Free energy of a mixed-spin Heisenberg cluster on an open chain of 9

Quantum spins a, c, e, g, i of size 1 and b, d, f, h of size 1/2 have H = ΣJ S·S′ = a·b + c·d + e·f + g·h − 2 (b·c + d·e + f·g + h·i). With ħ and Boltzmann's constant 1, bound F = −T ln Z at T = 3.

Bounds are rounded outwards (lower ones down, upper ones up), and the gaps between them come from the printed numbers.

There are 3⁵ × 2⁴ = 3888 states. With X = S(S + 1) = 2 and 3/4, the means mₙ of Hⁿ over them are m₁ = 0, m₂ = ΣJ²XX′/3 = (4×(3/4)×2 + 4×4×(3/4)×2)/3 = 10 and, with no triangles, m₃ = −ΣJ³XX′/6 = −(4×(3/4)×2 − 4×8×(3/4)×2)/6 = 7. Exact integer traces give the next ones as 1565/6, 1700/3, 122633/12, 1975141/48.

Adding angular momenta, a·b ≥ −1, −2 b·c ≥ −1, c·d ≥ −1, −2 d·e ≥ −1, e·f ≥ −1, −2 f·g ≥ −1, g·h ≥ −1 and −2 h·i ≥ −1, so H ≥ −8. Likewise a·b ≤ 1/2, −2 b·c ≤ 2, c·d ≤ 1/2, −2 d·e ≤ 2, e·f ≤ 1/2, −2 f·g ≤ 2, g·h ≤ 1/2 and −2 h·i ≤ 2, so H ≤ 10.

Z/3888 is the mean over the spectrum of φ(x) = exp(−(1/3)x), whose derivatives alternate in sign. A Gauss, Radau or Lobatto rule replaces the spectrum by a few weighted nodes with the same first K moments. It fixes none, one or both of those two ends as nodes, and the others are the roots of an orthogonal polynomial. By Hermite's remainder it overestimates Z if it has a node at −8, and otherwise underestimates it.
K = 2: Radau gives (5/37) φ(−8) + (32/37) φ(5/4) ≈ 1.945 + 0.570, so F ≥ −27.564.
   Radau gives (10/11) φ(−1) + (1/11) φ(10) ≈ 1.269 + 0.003, so F ≤ −25.518.
K = 3: Lobatto gives (415/5157) φ(−8) + 0.8713 φ(13/70) + (298/6183) φ(10) ≈ 1.158 + 0.819 + 0.002, so F ≥ −26.845.
   Gauss, from the roots of 10x² − 7x − 100, gives 0.5550 φ((7 − √4049)/20) + 0.4450 φ((7 + √4049)/20) ≈ 1.4263 + 0.1371, so F ≤ −26.137.
K = 4: Radau, from the roots of 894x² − 2497x − 6601, gives 0.033135 φ(−8) + 0.66103 φ(−1.6586) + 0.3058 φ(4.452) ≈ 0.4769 + 1.1490 + 0.0693, so F ≥ −26.381.
   Radau, from the roots of 2490x² + 2935x − 20222, gives 0.4227 φ(−3.499) + 0.5592 φ(2.321) + 0.01812 φ(10) ≈ 1.357 + 0.258 + 0.001, so F ≤ −26.236.
K = 5: Lobatto, from the roots of x² − 0.7486x − 7.763, gives 0.02040 φ(−8) + 0.5398 φ(−2.437) + 0.4284 φ(3.186) + 0.01141 φ(10) ≈ 0.294 + 1.216 + 0.148 + 0.0004, so F ≥ −26.315.
   Gauss, from the roots of 56136x³ − 113070x² − 1385065x + 737748, gives 0.26227 φ(−4.3509) + 0.59517 φ(0.51645) + 0.1426 φ(5.849) ≈ 1.1184 + 0.5010 + 0.0203, so F ≤ −26.280.
K = 6: Radau, from the roots of x³ − 4.4426x² − 17.891x + 31.072, gives 0.010212 φ(−8) + 0.37012 φ(−3.4262) + 0.52473 φ(1.4025) + 0.094934 φ(6.466) ≈ 0.1470 + 1.1597 + 0.3288 + 0.0110, so F ≥ −26.293.
   Radau, from the roots of x³ + 0.561869x² − 21.6369x − 7.77896, gives 0.19583 φ(−4.7623) + 0.56234 φ(−0.35831) + 0.2360 φ(4.559) + 0.005817 φ(10) ≈ 0.9578 + 0.6337 + 0.0516 + 0.0002, so F ≤ −26.287.

Twenty traces took 19 s. Gaps are relative to −T ln 3888 − F, which is 1.49 at the last row's midpoint.
K | F ≥ | F ≤ | gap
6 | −26.2928 | −26.2871 | 0.38%
7 | −26.28996 | −26.28895 | 0.068%
8 | −26.28932 | −26.28918 | 0.0094%
9 | −26.289252 | −26.289231 | 0.0014%
10 | −26.2892391 | −26.2892368 | 0.00015%
11 | −26.28923812 | −26.28923784 | 1.9×10⁻⁵%
For the lower bound at K = 6, the floor −7.11 from a certified diagonalization gives −26.2919.

Lieb's coherent-state bounds put Z/3888 between those of classical spins of lengths S and S + 1. On this tree they are products of sinh(u)/u over bonds, where u is |J|/T times the two lengths. The shorter spins have u = 1/6 (×4), 1/3 (×4) and the longer ones 1 (×4), 2 (×4), so −33.88 ≤ F ≤ −25.07.

The susceptibility has χT = tr M²e^(−H/T)/Z, with M = ΣSᶻ. The same rules bound that trace, on the spectrum weighted by M², and it is divided by the opposite bound on Z. The mean of M² over all states is ΣX/3 = 13/3, that of M²H is (2/9)ΣJXX′ = −4/3, and higher powers of H give 319/9, −49/12, 13331/18, 36041/48. With K = 12:
T | F ≥ | F ≤ | χT ≥ | χT ≤
12 | −99.596 | −99.595 | 4.416 | 4.417
6 | −50.389 | −50.388 | 4.445 | 4.446
3 | −26.290 | −26.289 | 4.359 | 4.360
3/2 | −14.975 | −14.974 | 3.854 | 3.856
3/4 | −10.055 | −10.045 | 2.71 | 2.78